Cutting a 12-site piece of the triangular lattice into fragments: lower bounds in the attractive Hubbard model

The sites, with one orbital each, lie on a triangular grid:

   1
 2   3   4   5   6
   7   8   9  10  11
                12

The 21 nearest-neighbour bonds are 1–2–3–4–5–6, 7–8–9–10–11–12, 1–3, 2–7, 3–7, 3–8, 4–8, 4–9, 5–9, 5–10, 6–10, 6–11 and 10–12. The Hamiltonian is H = −t Σ hᵢⱼ + U Σ nᵢ↑nᵢ↓, where hᵢⱼ = Σσ (c†ᵢσ cⱼσ + h.c.) hops along a bond. Here t = −1 and U = −4, so energies are in units of |t|.

We bound E₀, the lowest energy of this finite lattice model with 13 electrons, using interacting pieces of at most six sites.

Bounds are rounded outwards (lower ones down, upper ones up). Gaps and percentages come from the printed numbers.

From above, the best determinant found gives −33.793 and a Lanczos vector of spin 1/2 over 731,808 determinants gives E₀ ≤ −35.209, with a hopping energy of −16.0. For a lower bound, put xᵢ = nᵢ − 1 and qᵢ = xᵢ²/2. Since Σxᵢ = 1, the on-site terms equal −4Σqᵢ − 2, and any multiple μ(Σxᵢ − 1) can be subtracted. If H is cut into pieces, E₀ is at least the sum of their lowest eigenvalues, each taken over all electron numbers N and spins S (Anderson's bound).

Start with the bonds. Each term is shared equally among those of the 21 pieces that contain it. Here μ = 1.8, which leaves a constant of −0.2. Like pieces share a row.

piece | how many | N, S | energy ≥
h₁₂ − 2q₁ − (4/3)q₂ − 0.9x₁ − 0.6x₂ | 2 | 4, 0 | −3.167
h₁₃ − 2q₁ − 0.8q₃ − 0.9x₁ − 0.36x₃ | 2 | 2, 0 | −2.947
h₂₃ − (4/3)q₂ − 0.8q₃ − 0.6x₂ − 0.36x₃ | 4 | 2, 0 | −2.627
h₂₇ − (4/3)(q₂ + q₇) − 0.6(x₂ + x₇) | 2 | 2, 0 | −2.775
h₃₄ − 0.8q₃ − q₄ − 0.36x₃ − 0.45x₄ | 4 | 2, 0 | −2.504
h₄₅ − (q₄ + q₅) − 0.45(x₄ + x₅) | 5 | 2, 0 | −2.562
h₅₆ − q₅ − (4/3)q₆ − 0.45x₅ − 0.6x₆ | 2 | 2, 0 | −2.677

So E₀ ≥ −0.2 − 2×3.167 − 2×2.947 − 4×2.627 − 2×2.775 − 4×2.504 − 5×2.562 − 2×2.677 = −56.666. The pieces' ground states disagree: ⟨q₂⟩ is 0.319 in {2, 3} but 0.500 in {1, 2} (the symmetry-averaged trial state has 0.365). Moving a little of a term to the piece where it contributes the higher energy raises the sum.

The next table tunes the shares, then adds a free-electron piece that spans the whole graph (its minimum is −Σ|one-electron levels|), and then lets overlapping pieces trade terms Sᵢ·Sⱼ, xᵢxⱼ and longer hops that cancel in the sum. Each entry has its own tuned μ. A piece that lies inside a larger one is dropped.

pieces | how many | sites in each | equal | tuned | free piece | trades | gap/hopping energy | seconds
bonds | 21 | 2 | −56.50 | −55.86 | −42.62 | −42.62 | 46% | 1.9
stars (a site and its neighbours) | 6 | 5–6 | −38.38 | −36.92 | −36.92 | −36.80 | 9.9% | 4.9
connected triples | 38 | 3 | −46.84 | −42.55 | −40.48 | −40.18 | 31% | 5.0
triangles | 10 | 3 | −43.75 | −42.69 | −40.53 | −40.49 | 33% | 0.9
connected sets of four | 64 | 4 | −45.12 | −38.77 | −38.60 | −38.33 | 20% | 43
fused triangles (joined in pairs where they share a bond) | 9 | 4 | −40.32 | −38.91 | −38.63 | −38.45 | 20% | 0.8

For the stars, the three steps remove 46%, 0% and 4% of the equal shares' gap.

Here is a whole certificate on the stars, with the shares from the column “tuned” rounded. Here μ = −0.15, which leaves a constant of −2.15. Copies are images under the symmetry (1↔12, 2↔11, 3↔10, 4↔9, 5↔8, 6↔7). A piece's slack is its mean in the symmetry-averaged trial state less its bound.

piece | copies | N, S | energy ≥ | slack
h₁₂ + h₁₃ + h₂₃ + h₂₇ + 0.6h₃₄ + 0.95h₃₇ + 0.7h₃₈ + 0.2h₄₈ + 0.8h₇₈ − 4(q₁ + q₂) − 4.15q₃ + 0.2q₄ − 3.8q₇ − 1.65q₈ + 0.15(x₁ + x₂ + x₇) + 0.25x₃ − 0.15x₄ + 0.1x₈ | 2 | 6, 0 | −12.304 | 0.371
0.35h₃₄ + 0.15h₃₈ + 0.4(h₄₅ + h₈₉) + 0.45(h₄₈ + h₄₉) + 0.2h₅₉ + 0.15q₃ − 2.9q₄ − 0.95q₈ − q₉ − 0.1x₃ + 0.15(x₄ + x₉) − 0.05x₅ + 0.1x₈ | 2 | 6, 0 | −3.669 | 0.350
0.05(h₃₄ + h₃₇ + h₄₉) + 0.15(h₃₈ + h₄₈) + 0.2(h₇₈ + h₈₉) − 0.25q₄ − 0.2q₇ − 1.4q₈ − 0.05q₉ | 2 | 6, 0 | −1.445 | 0.168

So E₀ ≥ −2.15 − 2×12.304 − 2×3.669 − 2×1.445 = −36.986. The slacks of all copies add up to 1.778, which is this certificate's gap up to rounding, and 42% of that lies in the piece on {1, 2, 3, 4, 7, 8} and its image. The best entry in the table of all the cuts gives −36.80 ≤ E₀ ≤ −35.209.